BH⁴⁺ at a bond length of 0.35: a two-sided bound from Temple's inequality, with a James–Coolidge function

Electrons 1 and 2 move around two fixed nuclei on the z axis: A, of charge 5, at z = −0.175, and B, of charge 1, at z = 0.175. The boron nucleus is A, not B. Electron 1's distances from them are a₁ and b₁, electron 2's are a₂ and b₂, u is the distance between the electrons, and ∇ acts on the coordinates of both. E is the ground-state energy. In atomic units, without the constant Coulomb energy between A and B,
  H = −∇²/2 + V, with V = −5/a₁ − 5/a₂ − 1/b₁ − 1/b₂ + 1/u.
The task is to bound E from both sides, without a basis set. Proved bounds are rounded outwards at each step, starting from unrounded values, and the window comes from the printed bounds.

Use the prolate spheroidal coordinates λ₁ = (a₁ + b₁)/0.35 and μ₁ = (a₁ − b₁)/0.35, let p₁ = λ₁² − μ₁², and likewise for electron 2, so that V = 1/u − 240λ₁/(7p₁) − 240λ₂/(7p₂) + 160μ₁/(7p₁) + 160μ₂/(7p₂). The ground state is unique and positive, so it is a function of λ₁, μ₁, λ₂, μ₂ and u that is symmetric in 1 and 2. With Δ = ∇²,
  |∇λ₁|² = 1600(λ₁² − 1)/(49p₁), |∇μ₁|² = 1600(1 − μ₁²)/(49p₁), |∇u|² = 2, Δλ₁ = 3200λ₁/(49p₁), Δμ₁ = −3200μ₁/(49p₁), Δu = 4/u,
  ∇λ₁·∇u = (λ₁(p₁ − λ₂² − μ₂² + 1600u²/49) + 2λ₂μ₁μ₂)/(2up₁),
  ∇μ₁·∇u = −(μ₁(−p₁ − λ₂² − μ₂² + 1600u²/49) + 2λ₁λ₂μ₂)/(2up₁),
and likewise with 1 and 2 exchanged. The other products of gradients are 0.

Let E₁ be the next level among states of this form. On these states (H − E)(H − E₁) ≥ 0, as no level lies between. For a trial state with mean ⟨H⟩ < E₁ and variance σ² = ⟨H²⟩ − ⟨H⟩², that gives
  ⟨H⟩ − σ²/(E₁ − ⟨H⟩) ≤ E ≤ ⟨H⟩ (Temple's inequality).
E₁ may be replaced by a proved lower bound that is still above ⟨H⟩, but not by a variational estimate, which is too high. So first bound E₁ from below.

Leaving out the repulsion can only lower each level, and leaves sums of two orbital energies. The two orbitals have opposite angular momenta about the axis, and a larger angular momentum costs more. The lowest such state of this form is 1σ², and every other is at least as high as 1σ2σ or 1π².

To bound the orbital energies from below, let T = (k² − ∇²)/2 for one electron, and let −U be its attraction to the nuclei. By the Birman–Schwinger principle, it has as many levels below −k²/2 as kT⁻¹U has eigenvalues above k. For one nucleus of charge Z, that operator's eigenvalues are Z/n, and its eigenfunctions are the Sturmians of shell n, which are hydrogen-like orbitals that all have the exponent k. Keep the shells n ≤ N on each nucleus, and raise its other eigenvalues to Z/(N + 1). The result is the constant 6/(N + 1) plus an operator of finite rank, whose eigenvalues come from the Sturmians' overlaps, such as (1 + kR) exp(−kR) for two 1s Sturmians a distance R apart. Solving for k, separately for each parity in x and y, gives these lower bounds:
  orbital | N = 1 | N = 2 | N = 3
  1σ | −15.71 | −15.39 | −15.30
  2σ | −5.25 | −4.85 | −4.81
  1π | −4.51 | −4.39 | −4.37
Those for N = 3 were verified in interval arithmetic. They give −20.11 for 1σ2σ and −8.74 for 1π², which proves E₁ ≥ −20.11.

Now take ψ = P exp(−S), with P a polynomial and S = α(λ₁ + λ₂) + β(μ₁ + μ₂). Then
  Hψ = (WP + ∇S·∇P − ΔP/2) exp(−S), with W = V + ΔS/2 − |∇S|²/2.
If every term of P has a factor 1 + u/2 or u², the pole 1/u cancels. The variance is the mean square of Hψ/ψ − ⟨H⟩, the deviation of the local energy. The tables of regions show where that is large, but do not steer the search. Each round screens the unused terms in a fixed list of 46, with rough integrals and exponents. It shortlists the three that look best and, at random, up to three that look poorer, optimizes these more accurately, and keeps whichever gives the least σ². From round 4 on, it also keeps the runner-up, not counting near-ties, if that cuts σ² by a further 12% or so. For each state that is kept, P is optimized again after S is rounded. These rounds are only computed, and the last state is then treated rigorously.

Start with S = 0.94(λ₁ + λ₂) + 0.79(μ₁ + μ₂) and P = 1 + u/2.
Then ⟨H⟩ ≈ −27.31 and σ² ≈ 2.6. Temple's correction is about 2.6/7.2 ≈ 0.36.

Round 1. Of five regions, which may overlap, these have the largest shares of the variance:
  region | probability | share of σ² | mean deviation there
  u < 0.3 | 26% | 34% | −0.3
  an electron within 0.1 of a nucleus | 16% | 51% | −0.5
  μ₁μ₂ > 0.4 | 24% | 24% | −0.4
With the parameters that minimize σ² for each shortlisted term:
  term | its coefficient | ⟨H⟩ | σ²
  (1 + u/2)(λ₁μ₁² + λ₂μ₂²) | 0.039 | −27.32 | 1.52
  (1 + u/2)(μ₁ + μ₂) | no gain (meaning under about 1%)
  u³(μ₁² + μ₂²) | 0.042 | −27.31 | 2.56
  (1 + u/2)(μ₁² + μ₂²) | 0.057 | −27.34 | 1.04
  (1 + u/2)(λ₁²μ₁ + λ₂²μ₂) | −0.0029 | −27.31 | 2.57
  (1 + u/2)(λ₁μ₂² + λ₂μ₁²) | 0.019 | −27.34 | 1.36
Keep (1 + u/2)(μ₁² + μ₂²). Rounded, S = 0.93(λ₁ + λ₂) + 0.73(μ₁ + μ₂) and P = (1 + u/2)(1 + 0.06(μ₁² + μ₂²)).
Then ⟨H⟩ ≈ −27.34 and σ² ≈ 1.1. Temple's correction is about 1.1/7.2 ≈ 0.15.

Round 2. Of five regions, which may overlap, these have the largest shares of the variance:
  region | probability | share of σ² | mean deviation there
  u < 0.3 | 25% | 42% | −0.7
  an electron within 0.1 of a nucleus | 16% | 27% | −0.1
  μ₁μ₂ > 0.4 | 23% | 26% | −0.2
With the parameters that minimize σ² for each shortlisted term:
  term | its coefficient | ⟨H⟩ | σ²
  μ₁μ₂(1 + u/2) | 0.025 | −27.339 | 0.978
  u³(μ₁² + μ₂²) | −0.053 | −27.339 | 0.983
  u² | −0.26 | −27.347 | 0.427
  u²(λ₁μ₂ + λ₂μ₁) | 0.014 | −27.337 | 0.988
  u²(λ₁ + λ₂) | −0.031 | −27.342 | 0.737
  u³ | −0.17 | −27.343 | 0.786
Keep u². Rounded, S = 0.915(λ₁ + λ₂) + 0.721(μ₁ + μ₂) and P = (1 + u/2)(1 + 0.06(μ₁² + μ₂²)) − 0.26u².
Then ⟨H⟩ ≈ −27.347 and σ² ≈ 0.43. Temple's correction is about 0.43/7.2 ≈ 0.060.

Round 3. Of five regions, which may overlap, these have the largest shares of the variance:
  region | probability | share of σ² | mean deviation there
  u < 0.3 | 27% | 35% | −0.1
  an electron within 0.1 of a nucleus | 16% | 37% | −0.3
  μ₁μ₂ > 0.4 | 24% | 25% | 0.1
With the parameters that minimize σ² for each shortlisted term:
  term | its coefficient | ⟨H⟩ | σ²
  (1 + u/2)(μ₁³ + μ₂³) | 0.011 | −27.347 | 0.365
  (1 + u/2)(λ₁³ + λ₂³) | 0.00079 | −27.351 | 0.357
  u³(μ₁² + μ₂²) | no gain
  u³ | 0.17 | −27.350 | 0.344
  u²(λ₁λ₂μ₁ + λ₁λ₂μ₂) | no gain
Keep u³. Rounded, S = 0.915(λ₁ + λ₂) + 0.72(μ₁ + μ₂) and P = (1 + u/2)(1 + 0.06(μ₁² + μ₂²)) − 0.4u² + 0.17u³.
Then ⟨H⟩ ≈ −27.350 and σ² ≈ 0.35. Temple's correction is about 0.35/7.2 ≈ 0.049.

Round 4. Of five regions, which may overlap, these have the largest shares of the variance:
  region | probability | share of σ² | mean deviation there
  u < 0.3 | 27% | 35% | 0.1
  an electron within 0.1 of a nucleus | 16% | 42% | −0.3
  μ₁μ₂ > 0.4 | 24% | 26% | 0.1
With the parameters that minimize σ² for each shortlisted term:
  term | its coefficient | ⟨H⟩ | σ²
  (1 + u/2)(μ₁³ + μ₂³) | 0.010 | −27.349 | 0.288
  (1 + u/2)(λ₁² + λ₂²) | 0.0045 | −27.352 | 0.307
  u²(μ₁²μ₂ + μ₁μ₂²) | no gain
  u²(μ₁³ + μ₂³) | 0.028 | −27.350 | 0.308
  u³(μ₁² + μ₂²) | no gain
The table's best two together give σ² ≈ 0.251.
Keep (1 + u/2)(μ₁³ + μ₂³) and (1 + u/2)(λ₁² + λ₂²). Rounded, S = 0.93(λ₁ + λ₂) + 0.73(μ₁ + μ₂) and P = (1 + u/2)(1 + 0.07(μ₁² + μ₂²) + 0.01(μ₁³ + μ₂³) + 0.005(λ₁² + λ₂²)) − 0.4u² + 0.1u³.
Then ⟨H⟩ ≈ −27.350 and σ² ≈ 0.26. Temple's correction is about 0.26/7.2 ≈ 0.036.

Round 5. Of five regions, which may overlap, these have the largest shares of the variance:
  region | probability | share of σ² | mean deviation there
  u < 0.3 | 27% | 43% | 0.2
  an electron within 0.1 of a nucleus | 16% | 36% | within ±0.05
  μ₁μ₂ > 0.4 | 24% | 37% | 0.3
With the parameters that minimize σ² for each shortlisted term:
  term | its coefficient | ⟨H⟩ | σ²
  (1 + u/2)(λ₁μ₁ + λ₂μ₂) | 0.018 | −27.355 | 0.183
  u²(μ₁²μ₂ + μ₁μ₂²) | no gain
  (1 + u/2)(λ₁²λ₂ + λ₁λ₂²) | −0.00063 | −27.352 | 0.225
  (1 + u/2)(λ₁²μ₁ + λ₂²μ₂) | 0.0041 | −27.354 | 0.208
  u²(λ₁²μ₁ + λ₂²μ₂) | 0.0019 | −27.352 | 0.246
Keep (1 + u/2)(λ₁μ₁ + λ₂μ₂). Rounded, S = 0.92(λ₁ + λ₂) + 0.74(μ₁ + μ₂) and P = (1 + u/2)(1 + 0.07(μ₁² + μ₂²) + 0.013(μ₁³ + μ₂³) + 0.0049(λ₁² + λ₂²) + 0.017(λ₁μ₁ + λ₂μ₂)) − 0.4u² + 0.11u³.
Then ⟨H⟩ ≈ −27.355 and σ² ≈ 0.19. Temple's correction is about 0.19/7.2 ≈ 0.026.

Round 6. With the parameters that minimize σ² for each shortlisted term:
  term | its coefficient | ⟨H⟩ | σ²
  (1 + u/2)(μ₁ + μ₂) | 0.077 | −27.355 | 0.174
  (1 + u/2)(λ₁μ₂ + λ₂μ₁) | −0.0044 | −27.355 | 0.170
  (1 + u/2)(λ₁²λ₂ + λ₁λ₂²) | −0.00060 | −27.355 | 0.158
  λ₁λ₂(1 + u/2) | −0.0042 | −27.355 | 0.166
Keep (1 + u/2)(λ₁²λ₂ + λ₁λ₂²). Rounded, S = 0.915(λ₁ + λ₂) + 0.74(μ₁ + μ₂) and P = (1 + u/2)(1 + 0.073(μ₁² + μ₂²) + 0.013(μ₁³ + μ₂³) + 0.006(λ₁² + λ₂²) + 0.02(λ₁μ₁ + λ₂μ₂) − 0.0006(λ₁²λ₂ + λ₁λ₂²)) − 0.44u² + 0.15u³.
Then ⟨H⟩ ≈ −27.355 and σ² ≈ 0.16. Temple's correction is about 0.16/7.2 ≈ 0.022.

Round 7. Of five regions, which may overlap, these have the largest shares of the variance:
  region | probability | share of σ² | mean deviation there
  u < 0.3 | 26% | 48% | 0.1
  an electron within 0.1 of a nucleus | 16% | 45% | within ±0.05
  μ₁μ₂ > 0.4 | 23% | 39% | within ±0.05
With the parameters that minimize σ² for each shortlisted term:
  term | its coefficient | ⟨H⟩ | σ²
  u⁴ | −0.099 | −27.356 | 0.149
  (1 + u/2)(λ₁λ₂μ₁ + λ₁λ₂μ₂) | −0.0032 | −27.356 | 0.140
  u³(μ₁³ + μ₂³) | no gain
  λ₁λ₂(1 + u/2) | 0.0086 | −27.356 | 0.153
  (1 + u/2)(λ₁μ₂ + λ₂μ₁) | −0.0041 | −27.356 | 0.148
Keep (1 + u/2)(λ₁λ₂μ₁ + λ₁λ₂μ₂). Rounded, S = 0.92(λ₁ + λ₂) + 0.74(μ₁ + μ₂) and P = (1 + u/2)(1 + 0.072(μ₁² + μ₂²) + 0.013(μ₁³ + μ₂³) + 0.007(λ₁² + λ₂²) + 0.024(λ₁μ₁ + λ₂μ₂) − 0.0008(λ₁²λ₂ + λ₁λ₂²) − 0.003(λ₁λ₂μ₁ + λ₁λ₂μ₂)) − 0.43u² + 0.16u³.
Then ⟨H⟩ ≈ −27.356 and σ² ≈ 0.14. Temple's correction is about 0.14/7.2 ≈ 0.019.

Round 8. With the parameters that minimize σ² for each shortlisted term:
  term | its coefficient | ⟨H⟩ | σ²
  u²(μ₁² + μ₂²) | −0.027 | −27.356 | 0.125
  u²(λ₁μ₁μ₂ + λ₂μ₁μ₂) | no gain
  (1 + u/2)(λ₁μ₂ + λ₂μ₁) | no gain
  u³(μ₁² + μ₂²) | −0.024 | −27.356 | 0.130
  u²(λ₁μ₂² + λ₂μ₁²) | −0.0050 | −27.356 | 0.129
  λ₁λ₂(1 + u/2) | 0.0075 | −27.356 | 0.136
Keep u²(μ₁² + μ₂²). Rounded, S = 0.916(λ₁ + λ₂) + 0.74(μ₁ + μ₂) and P = (1 + u/2)(1 + 0.076(μ₁² + μ₂²) + 0.014(μ₁³ + μ₂³) + 0.006(λ₁² + λ₂²) + 0.025(λ₁μ₁ + λ₂μ₂) − 0.001(λ₁²λ₂ + λ₁λ₂²) − 0.004(λ₁λ₂μ₁ + λ₁λ₂μ₂)) − 0.42u² + 0.17u³ − 0.03u²(μ₁² + μ₂²).
Then ⟨H⟩ ≈ −27.356 and σ² ≈ 0.13. Temple's correction is about 0.13/7.2 ≈ 0.018.

Round 9. Of five regions, which may overlap, these have the largest shares of the variance:
  region | probability | share of σ² | mean deviation there
  u < 0.3 | 26% | 53% | 0.1
  an electron within 0.1 of a nucleus | 16% | 44% | within ±0.05
  μ₁μ₂ > 0.4 | 23% | 42% | 0.11
With the parameters that minimize σ² for each shortlisted term:
  term | its coefficient | ⟨H⟩ | σ²
  λ₁λ₂u² | 0.0061 | −27.356 | 0.118
  (1 + u/2)(λ₁²μ₁ + λ₂²μ₂) | −0.0021 | −27.356 | 0.122
  u³(μ₁ + μ₂) | no gain
  μ₁μ₂(1 + u/2) | −0.0067 | −27.356 | 0.120
One more, within 2% of the best, is left out of the table.
Keep λ₁λ₂u². Rounded, S = 0.91(λ₁ + λ₂) + 0.74(μ₁ + μ₂) and P = (1 + u/2)(1 + 0.077(μ₁² + μ₂²) + 0.014(μ₁³ + μ₂³) + 0.006(λ₁² + λ₂²) + 0.027(λ₁μ₁ + λ₂μ₂) − 0.0015(λ₁²λ₂ + λ₁λ₂²) − 0.004(λ₁λ₂μ₁ + λ₁λ₂μ₂)) − 0.42u² + 0.13u³ − 0.03u²(μ₁² + μ₂²) + 0.007λ₁λ₂u².
Then ⟨H⟩ ≈ −27.356 and σ² ≈ 0.12. Temple's correction is about 0.12/7.2 ≈ 0.017.

Round 10. With the parameters that minimize σ² for each shortlisted term:
  term | its coefficient | ⟨H⟩ | σ²
  u³(λ₁μ₁ + λ₂μ₂) | no gain
  u⁴ | −0.14 | −27.356 | 0.101
  u³(λ₁ + λ₂) | −0.041 | −27.356 | 0.0942
  λ₁λ₂(1 + u/2) | 0.0044 | −27.356 | 0.116
  u²(λ₁² + λ₂²) | −0.0056 | −27.356 | 0.103
Keep u³(λ₁ + λ₂). Rounded, S = 0.91(λ₁ + λ₂) + 0.74(μ₁ + μ₂) and P = (1 + u/2)(1 + 0.077(μ₁² + μ₂²) + 0.014(μ₁³ + μ₂³) + 0.007(λ₁² + λ₂²) + 0.027(λ₁μ₁ + λ₂μ₂) − 0.002(λ₁²λ₂ + λ₁λ₂²) − 0.004(λ₁λ₂μ₁ + λ₁λ₂μ₂)) − 0.53u² + 0.38u³ − 0.03u²(μ₁² + μ₂²) + 0.02λ₁λ₂u² − 0.038u³(λ₁ + λ₂).
Then ⟨H⟩ ≈ −27.356 and σ² ≈ 0.098. Temple's correction is about 0.098/7.2 ≈ 0.014.
One more round still finds a gain, but only 10 rounds were planned, so stop here.

For the last state kept, Neumann's expansion of 1/u reduces the integrals to one dimension, where they were enclosed in interval arithmetic. One term of (Hψ)² has a factor 1/u², which that expansion can't treat. It is the square of a vector's component along the line between the electrons, and where they are close it was bounded by the whole vector's square, which adds a little to the variance. The result is ⟨H⟩ ≈ −27.35592 and σ² ≤ 0.0990. Temple's correction is at most 0.0990/7.24 ≤ 0.0137, which proves −27.3697 ≤ E ≤ −27.3559, a window of 0.014.